Anisotropic chiral Rabi model: fifth level of a sector

A doublet (σz = ±1, σ₊ = σ₋† = |↑⟩⟨↓|) couples to untruncated oscillators a and b. In units of a's quantum,
H = a†a + 0.75b†b + 0.25σz + 0.6(aσ₊ + a†σ₋) + 0.2(b†σ₊ + bσ₋).
Enclose the fifth-lowest eigenvalue E among the states that H connects to |0,0,↑⟩ (no quanta in a, none in b).

Bounds are rounded outwards (lower ones down, upper ones up). Gaps come from the printed numbers.

bσ₋ annihilates |0,0,↑⟩, and a†σ₋ and b†σ₊ alternately generate |0,0,↑⟩, |1,0,↓⟩, |1,1,↑⟩, |2,1,↓⟩, |2,2,↑⟩, …. In this chain d(n) = ⟨n|H|n⟩ and β(n) = ⟨n−1|H|n⟩², counting sites from 0.
|j,j,↑⟩: d(2j) = j + 0.75j + 0.25 = 1.75j + 0.25, β(2j) = 0.04j.
|j+1,j,↓⟩: d(2j+1) = (j+1) + 0.75j − 0.25 = 1.75j + 0.75, β(2j+1) = 0.36(j+1).
Thus d = 0.25, 0.75, 2, 2.5, 3.75, 4.25, 5.5, 6, … and β = 0, 0.36, 0.04, 0.72, 0.08, 1.08, 0.12, 1.44, ….

For any weight q > 0, a link can lower the energy by at most qψ(n)² + (β/q)ψ(n−1)², by a completed square. So H ≥ diag R, with R(n) = d(n) − q(n) − β(n+1)/q(n+1) and q(0) = 0. For the tail, q(2j) = 0.25j and q(2j+1) = 0.25(j+1) give
R(2j) = 1.75j + 0.25 − 0.25j − 1.44 = 1.5j − 1.19,
R(2j+1) = 1.75j + 0.75 − 0.25(j+1) − 0.16 = 1.5j + 0.34.
Beyond site 7, R(n) ≥ R(8) = 4.81 ≥ x = 3.226, so there the pivots of H − x, eliminated inwards by p(n) = d(n) − x − β(n+1)/p(n+1), are at least q(n). From q(8) = 1, rounding down:
p(7): 2.774 − 0.16/1 → 2.614
p(6): 2.274 − 1.44/2.614 → 1.723
p(5): 1.024 − 0.12/1.723 → 0.954
p(4): 0.524 − 1.08/0.954 → −0.609
p(3): −0.726 + 0.08/0.609 → −0.595
p(2): −1.226 + 0.72/0.595 → −0.016
p(1): −2.476 + 0.04/0.016 → 0.024
p(0): −2.976 − 0.36/0.024 → −17.976
With four negative pivots, Sylvester's law of inertia allows at most four levels below x, so E ≥ 3.226.

Cutting the chain after site 7 can only raise each level (Ritz). At x = 3.228, rounding up:
p(7): 2.772 → 2.772
p(6): 2.272 − 1.44/2.772 → 1.753
p(5): 1.022 − 0.12/1.753 → 0.954
p(4): 0.522 − 1.08/0.954 → −0.61
p(3): −0.728 + 0.08/0.61 → −0.596
p(2): −1.228 + 0.72/0.596 → −0.019
p(1): −2.478 + 0.04/0.019 → −0.372
p(0): −2.978 + 0.36/0.372 → −2.01
Five are negative, so E < 3.228.

Likewise, with more digits and enough sites to converge, for levels 1 to 6:
level | uncoupled | lower | upper
1 | 0.25 | −0.1567 | −0.1566
2 | 0.75 | 1.0820 | 1.0821
3 | 2 | 1.4187 | 1.4188
4 | 2.5 | 2.8235 | 2.8236
5 | 3.75 | 3.2267 | 3.2268
6 | 4.25 | 4.4467 | 4.4468
Levels 2 and 3 stay at least 0.336 apart.

Levels 4 to 6 have the mean spacing D ≈ 0.812. Each row is a separate certificate, whose pivots keep more digits than the worked ones.
last site kept | lower (pivots) | upper (chain cut there) | gap/D | time
4 | 3.19 | 3.84 | 0.80 | 3 ms
5 | 3.215 | 3.236 | 0.026 | 3 ms
6 | 3.217 | 3.229 | 0.015 | 3 ms
7 | 3.22659 | 3.22676 | 2.1e-4 | 3 ms
9 | 3.22671664 | 3.22671683 | 2.3e-7 | 3 ms
10 | 3.226716771 | 3.226716784 | 1.6e-8 | 3 ms

The uncertified eigenvector's largest weights are 50% on |2,1,↓⟩, 25% on |1,1,↑⟩ and 13% on |3,2,↓⟩, with ⟨a†a⟩ ≈ 1.89, ⟨b†b⟩ ≈ 1.25 and ⟨σz⟩ ≈ −0.274.